Free energy of the spin-½ XXZ model on the dice lattice with two types of bond at T = 6

The infinite dice lattice has sites A, B and C in each cell (x,y). With a bare letter meaning cell 0, the bonds of type 1 are the translates of A–B, A–B(−1,0), B–C and B–C(−1,0); those of type 2 are the translates of A–B(0,−1) and B–C(0,−1). Each site has Pauli matrices X, Y, Z, and H is the sum of −XᵢXⱼ − YᵢYⱼ − 2 ZᵢZⱼ over bonds of type 1 and −(1/2) XᵢXⱼ − (1/2) YᵢYⱼ − ZᵢZⱼ over bonds of type 2. Bound f = −T ln tr e^(−H/T) per site.

Bounds are rounded outwards (lower ones down, upper ones up). Gaps and their scale Δ come from the printed numbers, and Δ is rounded up.

Cover the lattice with copies of a tile of N sites. The product of their Gibbs states gives Nf ≤ −T ln tr e^(−H_tile/T) + ⟨cut bonds⟩ (Gibbs–Bogoliubov).

The tile 1 = A, 2 = B, 3 = C has these levels, with Sᶻ = ΣZᵢ/2.
Sᶻ = ±1/2: on ↑↑↓, ↑↓↑, ↓↑↑, [0, −2, 0; −2, 4, −2; 0, −2, 0] gives 2 − 2√3, 0, 2 + 2√3
Sᶻ = ±3/2: −4
The trace is 2e^(2/3) + 2e^(0.2440) + 2 + 2e^(−0.9107) ≈ 9.253, and the cut bonds average zero, so f ≤ −4.4498.

These are the bounds from the tiles found to keep the most squared coupling, with times that leave out that search.
N | bonds kept | f ≤ | time
3 | 2 of 6 | −4.4498 | <0.01 s
6 | 6 of 12 | −4.5978 | <0.01 s
9 | 10 of 18 | −4.6478 | 0.02 s
12 | 14 of 24 | −4.6717 | 1 s

Now order the sites by y, then x, then letter. Give each a shield, a few earlier sites, and let h be its bonds to earlier sites. By strong subadditivity, f is at least the mean over sites of ⟨h⟩ − T[S(site and shield) − S(shield)]. Each term alone is at least −T ln λmax(R), where R is e^(−h/T) traced over the site.
A has the earlier neighbours B(−1,0), B(0,−1), and R has eigenvalues 2.036, 2.132, 2.304 (×2). Its shield then grows by C(−1,0), C(0,−1), B(1,−1).
B has the earlier neighbours A, C(−1,0), C(0,−1), and R has eigenvalues 2.040 (×2), 2.193 (×2), 2.380 (×2), 2.817 (×2). Its shield then grows by B(1,−1), C(1,−1).
C has the earlier neighbour B, and R = 2.152. Its shield then grows by C(1,−1), B(2,−1), B(1,−1), C(2,−1).
So −2 ln(2.304 × 2.817 × 2.152) gives f ≥ −5.28. The Markov entropy decomposition instead minimizes that mean over density matrices that agree wherever their images under H's symmetries overlap, with shields grown to k sites. Its gap to the best tiling's f ≤ −4.6717 is given relative to Δ = 0.703, the most that the best lower bound lets f lie below −T ln 2.
k | unknown averages | f ≥ | gap/Δ | time
1 | 23 | −5.1240 | 64% | 0.2 s
2 | 25 | −5.0419 | 53% | 0.1 s
3 | 53 | −4.9920 | 46% | 0.1 s
4 | 165 | −4.8880 | 31% | 0.3 s
5 | 711 | −4.8618 | 27% | 2 s

These are some uncertified averages in the density matrices that attain those bounds, with a dash where none of them holds the sites.
average | k = 1 | k = 2 | k = 5
⟨XX⟩ on A, B | 0.074 | 0.080 | 0.100
⟨ZZ⟩ on A, B | 0.464 | 0.441 | 0.353
⟨XX⟩ on A, B(0,−1) | 0.057 | 0.061 | 0.057
⟨ZZ⟩ on A, B(0,−1) | 0.464 | 0.393 | 0.235
⟨ZZ⟩ on B(−1,0), B(0,−1) | 0.905 | 0.814 | 0.216
⟨ZZ⟩ on A, C(−1,0) | 0.874 | 0.706 | 0.210
⟨ZZ⟩ on A, C(0,−1) | 0.891 | 0.598 | 0.182
⟨ZZ⟩ on C(−1,0), C(0,−1) | 0.891 | 0.418 | 0.143
⟨ZZ⟩ on B, C(1,−1) | – | 0.879 | 0.251

With translations as the only lattice symmetry, k = 4 gives −4.8921. For comparison, the high-temperature series −T ln 2 − (9/2)T⁻¹ + (17/6)T⁻² + (33/8)T⁻³ is no bound. It is set beside the bounds on f here.
T | k = 4 ≥ | tiles ≤ | series
24 | −16.820 | −16.777 | −16.818
12 | −8.683 | −8.591 | −8.671
6 | −4.888 | −4.671 | −4.811
3 | −3.523 | −2.982 | −3.112
3/2 | −3.339 | −2.466 | −1.558